Three strictly correlated electrons in a harmonic wire

On a continuous line, ρ is the density of oscillator levels of unit length, occupied by 2 in n = 0 and 1 in n = 2. Pairs at distance d repel with w = 1/d. V is the least mean repulsion of any plan, a joint distribution of the three positions with density ρ.

Bounds on the repulsion are rounded outwards (lower ones down, upper ones up), but the terms of a sum to the nearest. Gaps come from the printed numbers.

Let N(x) be the mean number to the left of x. For falling, convex w, Seidl's plan is optimal (Colombo, De Pascale and Di Marino): draw t uniformly from (0, 1), and put the electrons where N(x) = t, t + 1 and t + 2. It keeps the count in every interval as steady as whole numbers allow. Here the electrons' territories meet at x = −0.39 and 0.39.

To bound its energy, cut t into K equal slices. Since w is convex, a pair's mean repulsion in a slice is at least w at its mean distance (Jensen), and at most the chord of w there, drawn across all distances that the positions' ranges allow (w at the least, if they are unbounded). For K = 5, with the chords from unrounded positions:
t | ranges of the positions | mean positions | repulsion ≥ | ≤
0 to 0.2 | −∞ to −1.71, −0.39 to −0.22, 0.39 to 0.60 | −2.07, −0.30, 0.49 | 0.565 + 0.391 + 1.266 ≥ 2.22 | 2.59
0.2 to 0.4 | −1.71 to −1.29, −0.22 to −0.07, 0.60 to 0.90 | −1.495, −0.144, 0.739 | 0.740 + 0.448 + 1.133 ≥ 2.32 | 2.45
0.4 to 0.6 | −1.29 to −0.90, −0.07 to 0.07, 0.90 to 1.29 | −1.093, 0.000, 1.093 | 0.915 + 0.457 + 0.915 ≥ 2.28 | 2.42
0.6 to 0.8 | −0.90 to −0.60, 0.07 to 0.22, 1.29 to 1.71 | −0.739, 0.144, 1.495 | 1.133 + 0.448 + 0.740 ≥ 2.32 | 2.45
0.8 to 1 | −0.60 to −0.39, 0.22 to 0.39, 1.71 to ∞ | −0.49, 0.30, 2.07 | 1.266 + 0.391 + 0.565 ≥ 2.22 | 2.59

Averaging over the slices, with the last upper bound standing for V in gap/V:
K | V ≥ | V ≤ | gap/V | time
1 | 2.12 | no bound | – | 0.01 s
2 | 2.24 | 3.83 | 70% | 0.01 s
5 | 2.272 | 2.500 | 10% | 0.03 s
20 | 2.2848 | 2.3032 | 0.80% | 0.09 s
100 | 2.28571 | 2.28726 | 0.068% | 0.4 s
500 | 2.285791 | 2.285971 | 0.0079% | 2 s

The dual certificate is the Kantorovich potential u, whose slope at x is the leftward force from the other electrons when one is at x. With u(−∞) = 0, uncertified and from unrounded positions:
x | ρ | N(x) | the others | u′ | u
−2.5 | 0.074 | 0.019 | −0.4, 0.4 | 0.34 | 0.82
−2 | 0.27 | 0.100 | −0.3, 0.5 | 0.51 | 1.03
−1.5 | 0.48 | 0.296 | −0.1, 0.7 | 0.75 | 1.34
−1 | 0.52 | 0.547 | 0.0, 1.2 | 1.15 | 1.80
−0.5 | 0.93 | 0.884 | 0.3, 1.9 | 1.79 | 2.54
0 | 1.4 | 1.500 | −1.1, 1.1 | 0.00 | 3.08
0.5 | 0.93 | 2.116 | −1.9, −0.3 | −1.79 | 2.54
1 | 0.52 | 2.453 | −1.2, 0.0 | −1.15 | 1.80
1.5 | 0.48 | 2.704 | −0.7, 0.1 | −0.75 | 1.34
2 | 0.27 | 2.900 | −0.5, 0.3 | −0.51 | 1.03
2.5 | 0.074 | 2.981 | −0.4, 0.4 | −0.34 | 0.82